Raising a lower bound with cutting planes, one fixed square at a time: 2 electrons in 3 orbitals of the pentadienyl cation with the three bonds at C5 each 8° out of plane

The pentadienyl cation (C₅H₇⁺, SMILES C=C[CH+]C=C, with its heavy atoms numbered from the left), with the three bonds at C5 each 8° out of plane. Bond lengths in Å: C2–C3 1.40; C3–C4 1.41; C4–C5 1.36. We keep 2 electrons in 3 localized RHF/6-31G orbitals, and freeze the other 34. Filled in the mean field: 1 = π(C3–C4–C5). Empty: 2 = π*(C4–C5), 3 = π*(C2–C3–C4).

Let a_p and b_p remove an up and a down electron from orbital p, and E_pq = a_p†a_q + b_p†b_q. Then H = Σ h_pq E_pq + ½ Σ (pq|rs) (E_pq E_rs − δ_qr E_ps) is defined by these rounded integrals, with h_pq = h_qp and (pq|rs) = (qp|rs) = (rs|pq). Any others are set to zero. That can drop small repulsion integrals, apart from their mean field, which we add to h. With that and the rounding, this H is only a model of the active space. Energies are in millihartree.
h11 = −1027, h22 = −717, h33 = −583, h12 = −31, h13 = −48, h23 = 53
(11|11) = 414, (11|22) = 417, (11|33) = 327, (22|22) = 504, (22|33) = 269, (33|33) = 503
(12|12) = 114, (13|13) = 61, (23|23) = 20
(11|12) = 31, (11|13) = 48, (11|23) = 32, (22|12) = −46, (22|13) = 68, (22|23) = 18, (33|12) = 62, (33|13) = −68, (33|23) = 6
(12|13) = 4, (12|23) = 36, (13|23) = 21

E₀ is the lowest energy of this finite-basis H for 2 electrons with total spin 0. ⟨H⟩ is linear in the moments γ_pq = ⟨E_pq⟩ and Γ(pq|rs) = ⟨E_pq E_rs⟩ − δ_qr γ_ps, the spin-free one- and two-electron reduced density matrices (RDMs). As H is real, we can take the state to be real, with γ_pq = γ_qp and Γ(pq|rs) = Γ(rs|pq) = Γ(qp|sr). Minimizing ⟨H⟩ over all values of the moments that meet a chosen set of necessary conditions is a semidefinite program, and gives a lower bound (the variational 2-RDM method, or bootstrap).

Our operators are the excitations E_pq, the triplet excitations M_pq = √6 b_p†a_q, the singlet pairs S_pq = b_q a_p + b_p a_q, the triplet pairs T_pq = √6 a_q a_p, the hole pairs S† and T†, and c_p = √2 a_p and c†. The square roots only clear fractions. Averaging a state over all directions of its spin leaves γ and Γ unchanged, so we always do so, for trial states too. Then γ and Γ determine the averages of our operators' products. Normal ordering gives
⟨E_pq†E_rs⟩ = δ_pr γ_qs + Γ(qp|rs)
⟨M_pq†M_rs⟩ = 3δ_pr γ_qs − Γ(qp|rs) − 2Γ(qs|rp)
⟨S_pq†S_rs⟩ = Γ(pr|qs) + Γ(ps|qr)
For holes, add 2δ_pq w_rs + 2δ_rs w_pq − δ_ps w_rq − δ_rq w_ps to each Γ(pq|rs), where w = δ − γ.

The N-representability conditions that we impose are:
- Sum rules, two for the number of electrons and one for the total spin: R = Σ γ_pp − 2, R_pq = Σ_r Γ(pq|rr) − γ_pq and V_pq = Σ_r Γ(pr|rq) − γ_pq are zero.
- Box bounds: 0 ≤ γ_pp ≤ 2, 0 ≤ Γ(pp|qq) ≤ 4, and any other γ is within ±1 and Γ within ±2.
- ⟨A†A⟩ ≥ 0 for each single operator A above.
- The square O†O has ⟨O†O⟩ ≥ 0 for every real combination O of the operators in a chosen basis, so that their moment matrix ⟨A†B⟩ is positive semidefinite. It has a block for each type of operator, and the constant 1 counts as type E. Complete blocks give the P (S, T), Q (S†, T†) and G (E, M) conditions. With only two electrons, P alone would already be exact.

This H is small enough to diagonalize, so we do that first. To make a trial state, we take the main kets of the exact lowest state, and optimize and round their amplitudes. This trial state, which we don't normalize, gives an upper bound. In its kets, pq creates the singlet pair a_p†b_q† + a_q†b_p†, and pp creates a_p†b_p†.
ψ = 100|11⟩ − 16|22⟩ − 6|33⟩ − 3|12⟩ + 2|23⟩
Its energy is U ≈ −1662.082, and its correlation energy, counted from its first ket, is 22. The orbitals hold 1.94, 0.05 and 0.01 electrons. By the gap we mean U minus the lower bound, and by a gain or loss a rise or fall of the lower bound. We also solve with complete blocks beforehand, and use that bound and E₀ to judge our progress and decide when to stop.

We start with the operators that come nearest to annihilating ψ, those whose ⟨A†A⟩ in ψ is under 0.2 times its average over all states with this number and spin:
Block E: all but the constant, E11, E21 and E31
Block M: all but M21 and M31
Block S: all but S11
Block S†: S11†, S12†, S13†
Block T†: T12†, T13†
Block c: c2, c3
Block c†: c1†
The bound is then −2006.

Instead of enlarging the basis, we now add cutting planes: single conditions ⟨O†O⟩ ≥ 0, in which O has up to 4 terms with fixed coefficients. The most violated cut on a few operators is the lowest eigenvector of their moment matrix at the minimizer. We also try 1 − θ times that matrix plus θ times the trial state's, which favours an O that nearly annihilates ψ. The eigenvectors are scaled and rounded to integers.

If the square averages to −v at the minimizer and to s in ψ, then moving the minimizer a fraction v/(v + s) of the way to ψ satisfies the cut. So its gain has the ceiling gap × v/(v + s). At each step we search all the operators, in the basis or not, for small sets that give a violated cut, and shortlist up to ten by cheap estimates that use ψ. We make their cuts for θ = 0, 0.5, 0.8 and 0.95, and discard any that the minimizer satisfies. We try the rest by solving again, and keep the best. Those that we show or work through are picked afterwards: the winner, and a random sample that favours cuts from the same set. Choices are made before rounding, and ties or very near ties are broken arbitrarily. Gains, losses and computed bounds follow from the rounded gaps, so a very small gain or loss shows as zero. Moments, matrix entries, weights and other diagnostics are each rounded from unrounded values, so they can disagree in the last digits, or show as zero when small. Numbers are computed in floating point unless they are called proved. Proved bounds are rounded outwards, and the windows between them come from the printed numbers, as do percentages. By the minimizer we mean the optimal moments, taken near their analytic centre if they aren't unique.

The dual solution is a certificate: it writes ⟨H⟩ as the bound plus nonnegative terms, such as weighted squares. A term's slack is its value in ψ, so the slacks add up to the gap and show where the bound, or ψ, falls short. In a tight certificate, an operator's square can therefore have a large weight only if the operator nearly annihilates ψ. A certificate's split into squares isn't unique, so squares that we quote in different places can come from different splits.

Step 1. The gap is 344. We try 24 cuts, and show 8.
Slack in each block or other part of the certificate, leaving out any that rounds to zero: box bounds 326, single operators 6, E 2, M 2, S 5, S† 1, T† 1, c 1.
Terms with most slack, taking at most one from each block: 114(2 + Γ(12|12)) has 193; 61(2 + Γ(13|13)) has 115.
The minimizer has Γ(12|12) = −2 (−0.31 in ψ; coefficient 114 in ⟨H⟩, counting every term with this moment). For A = S11† and B = S22†,
⟨A†A⟩ = 4 − 4γ11 + 2Γ(11|11) = 0
⟨A†B⟩ = 2Γ(12|12) = −4, ⟨B†B⟩ = 4 − 4γ22 + 2Γ(22|22) = 4
In ψ, these entries are 0.116; −0.62, 3.89.
θ | O | ⟨O†O⟩ | in ψ | ceiling | gain
0 | 2A + B | −12 | 1.9 | 297 | 171
0.8 | 3A + B | −20 | 1.2 | 325 | 190
0.95 | 5A + B | −36 | 0.6 | 338 | 198
0.5 | 2 E12 + 2 E13 + E21 + E31 | −28 | 2.7 | 314 | 28
0.8 | 2 M12 + 2 M13 − M21 − M31 | −84 | 7.9 | 314 | 28
0.8 | 2 S22 + 2 S33 + S11 + S23 | −36 | 1.3 | 332 | 185
0.95 | 4 S22 + 3 S33 + S11 | −52 | 0.1 | 343 | 273
0 | 2 S11† + S22† + S23† + S33† | −38 | 7.3 | 289 | 78
We keep the square of 4 S22 + 3 S33 + S11. To see why S22 and S11 go together, note that S22|22⟩ = S11|11⟩. These kets have amplitudes −16 and 100 in ψ, so they cancel in S22 + 0.16 S11. Its square averages to 0 in ψ, against 0.10 for S22 alone.

Step 2. The gap is 71.4. We try 21 cuts, and show 6.
Slack by part: box bounds 69, single operators 1, cuts 1.
Terms with most slack: 24(2 − Γ(13|13)) has 52; 8.0(2 + Γ(12|13)) has 16.
The minimizer has Γ(13|13) = 2 (−0.12 in ψ; coefficient 61 in ⟨H⟩) and Γ(12|13) = −2 (0.04 in ψ; coefficient 8 in ⟨H⟩). For A = M13, B = M21 and C = M31,
⟨A†A⟩ = 3γ33 − 2Γ(11|33) − Γ(13|31) = 0
⟨A†B⟩ = −3Γ(12|13) = 6, ⟨B†B⟩ = 3γ11 − 2Γ(11|22) − Γ(12|21) = 6
⟨A†C⟩ = −3Γ(13|13) = −6, ⟨B†C⟩ = −2Γ(11|23) − Γ(12|31) = 0, ⟨C†C⟩ = 3γ11 − 2Γ(11|33) − Γ(13|31) = 6
In ψ, these entries are 0.023; −0.12, 5.82; 0.35, 0, 5.82.
θ | O | ⟨O†O⟩ | in ψ | ceiling | gain
0 | 2A − B + C | −36 | 14 | 51 | 24.0
0.8 | 5A − B + C | −108 | 17 | 62 | 28.8
0.95 | 19A − B | −222 | 19 | 66 | 15.6
0.8 | 2 S22 + S11 + S23 − S33 | −26 | 2.2 | 66 | 56.5
0.95 | 21 S23 + 6 S33 + S11 | −116 | 4.4 | 69 | 11.0
0.8 | 4 S11† + S23† − S33† | −58 | 10 | 61 | 29.0
We keep the square of 2 S22 + S11 + S23 − S33. Since S33 takes an electron from the nearly empty π*(C2–C3–C4), it nearly annihilates ψ, and its square averages to only 0.014 there.

Step 3. The gap is 14.92. We try 15 cuts, and show 6.
Slack by part: box bounds 4.2, single operators 2.2, E 0.6, M 0.5, S 0.4, cuts 6.2, S† 0.3, T† 0.2, c 0.2, c† 0.1.
Terms with most slack: the square of S22 + 0.5 S11 + 0.5 S23 − 0.5 S33 with weight 10 has 5.5; 1.8(2 − Γ(12|13)) has 3.5.
The minimizer has Γ(12|13) = 2 (0.04 in ψ; coefficient 8 in ⟨H⟩). For A = E13 and B = E21,
⟨A†A⟩ = γ33 + Γ(13|31) = 0
⟨A†B⟩ = Γ(12|13) = 2, ⟨B†B⟩ = γ11 + Γ(12|21) = 2
In ψ, these entries are 0.0078; 0.039, 1.94.
θ | O | ⟨O†O⟩ | in ψ | ceiling | gain
0 | 2A − B | −6.0 | 1.8 | 11.5 | 2.70
0.8 | 4A − B | −14 | 1.8 | 13.2 | 3.15
0.95 | 11A − B | −42 | 2.0 | 14.2 | 3.44
0.5 | 2 M12 + M31 | −18 | 6.0 | 11.2 | 2.70
0 | 2 M13 + M21 | −18 | 5.4 | 11.5 | 2.70
0.95 | 5 S11† − S23† | −38 | 4.1 | 13.5 | 3.42
We keep the square of 11 E13 − E21. Since E13 takes an electron from the nearly empty π*(C2–C3–C4), it nearly annihilates ψ, and its square averages to only 0.0078 there.

Step 4. The gap is 11.48. We try 16 cuts, and show 6.
The minimizer has Γ(12|12) = −0.43 (−0.31 in ψ; coefficient 114 in ⟨H⟩) and γ22 = 0 (0.05 in ψ). For A = E12 and B = E21,
⟨A†A⟩ = γ22 + Γ(12|21) = 0
⟨A†B⟩ = Γ(12|12) = −0.427, ⟨B†B⟩ = γ11 + Γ(12|21) = 2
In ψ, these entries are 0.054; −0.31, 1.94.
θ | O | ⟨O†O⟩ | in ψ | ceiling | gain
0 | 4A + B | −1.4 | 0.32 | 9.3 | 1.06
0.5 | 5A + B | −2.3 | 0.19 | 10.6 | 1.36
0.8 | 6A + B | −3.1 | 0.16 | 10.9 | 1.56
0.5 | 5 S22 + S11 | −4.5 | 0.16 | 11.1 | 1.36
0 | 3 S22 − 2 S33 + S11 | −3.0 | 1.6 | 7.5 | 0.80
0.5 | 5 S11† + S22† | −4.5 | 0.60 | 10.1 | 1.36
We keep the square of 6 E12 + E21. Note that E12|22⟩ = E21|11⟩. These kets have amplitudes −16 and 100 in ψ, so they cancel in E12 + 0.16 E21. Its square averages to 0.0044 in ψ, against 0.054 for E12 alone.

Step 5. The gap is 9.92. We try 23 cuts, and show 8.
Slack by part: box bounds 0.5, single operators 1.9, E 0.5, cuts 5.3, M 0.5, S 0.4, S† 0.3, T† 0.2, c 0.2, c† 0.1.
Terms with most slack: the square of S22 + 0.5 S11 + 0.5 S23 − 0.5 S33 with weight 8.0 has 4.5.
The minimizer has Γ(12|13) = −0.78 (0.04 in ψ; coefficient 8 in ⟨H⟩). For A = M12, B = M13, C = M21 and D = M31,
⟨A†A⟩ = 3γ22 − 2Γ(11|22) − Γ(12|21) = 0
⟨A†B⟩ = 3γ23 − 2Γ(11|23) − Γ(12|31) = 0, ⟨B†B⟩ = 3γ33 − 2Γ(11|33) − Γ(13|31) = 0
⟨A†C⟩ = −3Γ(12|12) = 0.5, ⟨B†C⟩ = −3Γ(12|13) = 2.333, ⟨C†C⟩ = 3γ11 − 2Γ(11|22) − Γ(12|21) = 6
⟨A†D⟩ = −3Γ(12|13) = 2.33, ⟨B†D⟩ = −3Γ(13|13) = 0.333, ⟨C†D⟩ = −2Γ(11|23) − Γ(12|31) = 0, ⟨D†D⟩ = 3γ11 − 2Γ(11|33) − Γ(13|31) = 6
In ψ, these entries are 0.151; −0.0256, 0.0233; 0.93, −0.116, 5.82; −0.116, 0.35, 0, 5.82.
θ | O | ⟨O†O⟩ | in ψ | ceiling | gain
0 | 3A + 3B − C − D | −21 | 6.5 | 7.6 | 4.67
0.5 | 4A + 4B − C − D | −32 | 5.2 | 8.5 | 5.34
0.8 | 8A + 8B − 2C − D | −103 | 7.2 | 9.3 | 5.74
0.95 | 13A + 13B − 2C − D | −187 | 1.5 | 9.8 | 6.38
0 | 3 E12 + 3 E13 + E21 + E31 | −7.0 | 2.2 | 7.5 | 4.67
0 | 3 E13 + E21 | −2.7 | 2.2 | 5.5 | 3.56
0.8 | 11 S23 + S11 | −30 | 5.8 | 8.3 | 5.50
0 | 2 S11† + S23† | −4.2 | 2.7 | 6.0 | 4.22
We keep the square of 13 M12 + 13 M13 − 2 M21 − M31. Note that M13|33⟩ = −M31|11⟩. These kets have amplitudes −6 and 100 in ψ, so they cancel in M13 − 0.06 M31. Its square averages to 0.0023 in ψ, against 0.023 for M13 alone.

Step 6. The gap is 3.54. We try 19 cuts, and show 6.
Slack by part: box bounds 0.26, single operators 0.93, E 0.27, cuts 1.08, M 0.33, S 0.27, S† 0.15, T† 0.10, c 0.10, c† 0.05.
The minimizer has γ11 = 2 (1.94 in ψ). For A = S11†, B = S22† and C = S33†,
⟨A†A⟩ = 4 − 4γ11 + 2Γ(11|11) = 0
⟨A†B⟩ = 2Γ(12|12) = −0.3333, ⟨B†B⟩ = 4 − 4γ22 + 2Γ(22|22) = 4
⟨A†C⟩ = 2Γ(13|13) = −0.222, ⟨B†C⟩ = 2Γ(23|23) = 0, ⟨C†C⟩ = 4 − 4γ33 + 2Γ(33|33) = 4
In ψ, these entries are 0.1163; −0.620, 3.89; −0.233, 0.04, 3.98.
θ | O | ⟨O†O⟩ | in ψ | ceiling | gain
0 | 13A + B + C | −6.4 | 5.4 | 1.92 | 1.00
0.5 | 15A + 2B + C | −6.7 | 1.7 | 2.82 | 1.81
0.8 | 20A + 3B + C | −8.9 | 2.0 | 2.89 | 2.06
0.95 | 19A + 3B + C | −6.4 | 1.7 | 2.80 | 1.58
0.5 | 5 S22 + 5 S33 + S11 | −1.6 | 0.04 | 3.5 | 2.02
0 | 10 S11† + S22† | −2.7 | 3.1 | 1.65 | 1.19
We keep the square of 20 S11† + 3 S22† + S33†. Note that S11†|22⟩ = S22†|11⟩. These kets have amplitudes −16 and 100 in ψ, so they cancel in S11† + 0.16 S22†. Its square averages to 0.017 in ψ, against 0.12 for S11† alone.

Step 7. The gap is 1.477. We try 18 cuts, and show 7.
The minimizer has Γ(13|13) = −0.20 (−0.12 in ψ; coefficient 61 in ⟨H⟩) and Γ(23|23) = 0 (0.019 in ψ; coefficient 20 in ⟨H⟩). For A = S33, B = S22 and C = S11,
⟨A†A⟩ = 2Γ(33|33) = 0
⟨A†B⟩ = 2Γ(23|23) = 0, ⟨B†B⟩ = 2Γ(22|22) = 0
⟨A†C⟩ = 2Γ(13|13) = −0.40, ⟨B†C⟩ = 2Γ(12|12) = −0.20, ⟨C†C⟩ = 2Γ(11|11) = 4
In ψ, these entries are 0.014; 0.0372, 0.0992; −0.2326, −0.6203, 3.877.
θ | O | ⟨O†O⟩ | in ψ | ceiling | gain
0 | 7A + 4B + C | −3.2 | 0.01 | 1.47 | 0.129
0.5 | 7A + 3B + C | −2.8 | 0.04 | 1.46 | 0.041
0.8 | 8A + 3B + C | −3.6 | 0.01 | 1.47 | 0.056
0 | 9 E13 + E31 | −1.6 | 0.47 | 1.14 | 0.022
0.95 | 15 M13 − M31 | −12 | 0.6 | 1.41 | 0.027
0.5 | 11 S33 + S11 | −4.8 | 0.45 | 1.35 | 0.029
0.8 | 14 S11† + 2 S22† + S33† | −2.4 | 1.2 | 0.98 | 0.028
We keep the square of 7 S33 + 4 S22 + S11. Note that S33|33⟩ = S11|11⟩. These kets have amplitudes −6 and 100 in ψ, so they cancel in S33 + 0.06 S11. Its square averages to 0 in ψ, against 0.014 for S33 alone.

Step 8. The gap is 1.348. We try 14 cuts, and show 5.
Slack by part: E 0.07, cuts 0.98, M 0.15, S 0.15.
Terms with most slack: the square of S22 + 0.75 S33 + 0.25 S11 with weight 45 has 0.36; the square of S11† + 0.15 S22† + 0.05 S33† with weight 68 has 0.34.
The minimizer has Γ(22|22) = 0.043 (0.050 in ψ). For A = S22 and B = S11,
⟨A†A⟩ = 2Γ(22|22) = 0.0854
⟨A†B⟩ = 2Γ(12|12) = −0.631, ⟨B†B⟩ = 2Γ(11|11) = 3.88
In ψ, these entries are 0.09924; −0.62028, 3.877.
θ | O | ⟨O†O⟩ | in ψ | ceiling | gain
0 | 6A + B | −0.62 | 0.006 | 1.34 | 1.189
0.95 | 19A + 3B | −6.2 | 0.01 | 1.35 | 1.092
0.8 | 7 E12 + 4 E13 + E21 | −0.21 | 0.20 | 0.69 | 0.171
0 | 6 M12 − 4 M11 − M21 | −1.8 | 0.23 | 1.20 | 0.000
0.95 | 19 M12 − 3 M21 | −5.8 | 0.85 | 1.18 | 0.828
We keep the square of 6 S22 + S11.

Step 9. The gap is 0.159. We try 14 cuts, and show 7.
Terms with most slack: the square of S22 + 0.75 S33 + 0.25 S11 with weight 6.9 has 0.054; the square of M12 + M13 − 0.15 M21 − 0.08 M31 with weight 5.8 has 0.052; the square of S33 + 0.57 S22 + 0.14 S11 with weight 93 has 0.027.
The minimizer has Γ(13|13) = −0.129 (−0.116 in ψ; coefficient 61 in ⟨H⟩). For A = S33 and B = S11,
⟨A†A⟩ = 2Γ(33|33) = 0.01649
⟨A†B⟩ = 2Γ(13|13) = −0.25845, ⟨B†B⟩ = 2Γ(11|11) = 3.856
In ψ, these entries are 0.013956; −0.2326, 3.8767.
θ | O | ⟨O†O⟩ | in ψ | ceiling | gain
0 | 15A + B | −0.19 | 0.039 | 0.132 | 0.042
0.5 | 16A + B | −0.19 | 0.006 | 0.154 | 0.054
0.95 | 33A + 2B | −0.73 | 0.002 | 0.159 | 0.057
0.5 | 40 E13 + 3 E31 − E21 | −0.14 | 0.79 | 0.024 | 0.001
0.5 | 40 E13 + 3 E31 − E21 − E32 | −0.39 | 0.86 | 0.050 | 0.000
0.95 | 21 M11 − 10 M12 + M21 | −5.9 | 0.24 | 0.153 | 0.000
0 | 17 S22 + 3 S11 | −0.067 | 0.30 | 0.029 | 0.007
We keep the square of 33 S33 + 2 S11.

Step 10. The gap is 0.102. We try 15 cuts, and show 6.
The minimizer has Γ(22|22) = 0.0488 (0.0496 in ψ). For A = S22 and B = S11,
⟨A†A⟩ = 2Γ(22|22) = 0.097537
⟨A†B⟩ = 2Γ(12|12) = −0.615965, ⟨B†B⟩ = 2Γ(11|11) = 3.88025
In ψ, these entries are 0.099244; −0.620275, 3.87672.
θ | O | ⟨O†O⟩ | in ψ | ceiling | gain
0 | 19A + 3B | −0.087 | 0.0062 | 0.095 | 0.003
0.5 | 25A + 4B | −0.15 | 0 | 0.102 | 0.005
0.95 | 17 E13 + 2 E12 + E31 | −0.016 | 0.017 | 0.049 | 0.003
0.5 | 7 M11 − 7 M12 + M21 | −1.8 | 0.16 | 0.094 | 0.000
0.5 | 7 M12 − 5 M11 + 4 M22 − M21 | −2.2 | 0.28 | 0.090 | 0.000
0.95 | 15 S22 − 13 S12 + 2 S11 | −4.8 | <0.01 | 0.102 | 0.000
We keep the square of 25 S22 + 4 S11.

Step 11. The gap is 0.097. We try 15 cuts, and show 5.
The minimizer has Γ(12|12) = −0.316 (−0.310 in ψ; coefficient 114 in ⟨H⟩). For A = S22 and B = S11,
⟨A†A⟩ = 2Γ(22|22) = 0.103330
⟨A†B⟩ = 2Γ(12|12) = −0.63290, ⟨B†B⟩ = 2Γ(11|11) = 3.8749
In ψ, these entries are 0.099244; −0.620275, 3.87672.
θ | O | ⟨O†O⟩ | in ψ | ceiling | gain
0.5 | 31A + 5B | −0.026 | 0.0062 | 0.078 | 0.001
0.5 | 38 E13 + 10 E12 + 2 E31 + E21 | −0.67 | 0.42 | 0.060 | 0.028
0.8 | 35 E13 + 4 E12 + 2 E31 | −0.11 | 0.071 | 0.059 | 0.010
0.5 | 7 M11 − 7 M12 + M21 | −1.9 | 0.16 | 0.089 | 0.000
0.5 | 17 S33 + S11 | −0.013 | 0.0016 | 0.086 | 0.007
We keep the square of 38 E13 + 10 E12 + 2 E31 + E21.

With 11 cuts, the bound is −1662.151 and the gap is 0.069. We stop here, because the gap meets our target of 0.076. We did try 14 more cuts, which would have gained up to 0.002, but we leave them out. These are the cuts' weights in the final certificate, and what each is now worth:
step | gain when added | weight now | loss if removed now
1 | 273 | 0 | 0.000
2 | 56.5 | 0 | 0.000
3 | 3.44 | 0 | 0.000
4 | 1.56 | 0 | 0.000
5 | 6.38 | 0.011 | 0.042
6 | 2.06 | 0 | 0.000
7 | 0.129 | 0.49 | 0.295
8 | 1.189 | 2.8 | 0.088
9 | 0.057 | 0.15 | 0.081
10 | 0.005 | 0.090 | 0.021
11 | 0.028 | 0.048 | 0.028
Putting the cuts' terms into the basis instead (7 more operators), so that the solver can choose the coefficients, leaves a gap of 0.020.

For comparison, we can always take the most violated cut that we find, with θ = 0. To offset the factors √6, we divide the violations in blocks M, T and T† by 3 before comparing them. That gives these cuts and gaps: 2 S11† + S22† + S23† + S33† → 266.2; 2 S11† + S22† − S23† → 93.9; 2 S22 + S11 + S33 → 40.9; 4 S11† + 2 S23† + S33† → 37.9; 6 S11† + S22† + S23† + S33† → 34.3; 5 S11† + S22† − S23† → 21.50; 4 S22 + 2 S33 + S11 → 7.75; 11 S11† + S22† + S23† + S33† → 6.24; 8 S22 + S11 → 6.24; 2 S11† − S23† + S33† → 6.24. After as many cuts, the search above had 0.097.

Completing every block, which gives all of P, Q and G, would leave a gap of 0.020. Adding the T1 and T2 conditions as well, ⟨O†O + OO†⟩ ≥ 0 for every cubic O, would leave 0.020.

For a proof in whole numbers, we take the conditions that we chose, and leave out operators or split blocks wherever that loses little. We then search for whole numbers near their sum-of-squares certificate for 4000⟨H⟩, by lattice reduction and simulated annealing, having found nothing good enough for 20⟨H⟩, 40⟨H⟩, 100⟨H⟩, 400⟨H⟩ or 1000⟨H⟩. Each Gram matrix Z below is given by its lower triangle. It is positive semidefinite, since in Gaussian elimination every pivot is positive, and so Σ Z_AB ⟨A†B⟩ ≥ 0.

S23: 1140925
S12: 112000 879754
S13: 104000 111475 626430
S33: 72075 42000 −232000 271216
S22: 96075 −154000 72000 −102948 78794
Pivots: 1140925, 868759, 605146, 167969, 52

Single squares, with |O|² = O†O: 175|38 E13 + 10 E12 + 2 E31 + E21|² + 50|13 M12 + 13 M13 − 2 M21 − M31|² + 15602|6 S22 + S11|² + 4391|7 S33 + 4 S22 + S11|² + 343|33 S33 + 2 S11|²
Sum rules: −3324294 R + 784862 R11 + 288000 R12 + 320000 R13 + 19743 R22 + 67250 R23 − 86292 R33 + 408 V11 − 40000 V12 + 64000 V13 − 433187 V22 − 307550 V23 − 627738 V33
Subtract the averages of all these from 4000⟨H⟩. For example, these coefficients of 4000⟨H⟩ split as follows:
γ12: −248000 = −248000 (sum rules)
γ23: 424000 = 183700 (single squares) + 240300 (sum rules)
Γ(11|12): 248000 = 248000 (sum rules)
Γ(12|12): 456000 = 456004 (single squares) − 4 (remainder)
Γ(12|22): −368000 = −616000 (S) + 248000 (sum rules)
Γ(13|13): 244000 = 244000 (single squares)
Γ(23|23): 80000 = 491792 (single squares) − 411792 (S)
The remainder is −6648588 − 61γ11 + 214γ33 + 941Γ(11|22) − 4Γ(12|12) + 1624Γ(22|33) + 226Γ(33|33), which by the box bounds is at least −6648718.
So E₀ ≥ −6648718/4000. The computed bound was −1662.151, so this shorter proof gives up 0.029.

With the trial state, we have proved −1662.180 ≤ E₀ ≤ −1662.082, a window of 0.098, or 0.45% of ψ's correlation energy. Our earlier diagonalization gave E₀ ≈ −1662.102, so the lower bound is off by 0.078 and the upper by 0.020.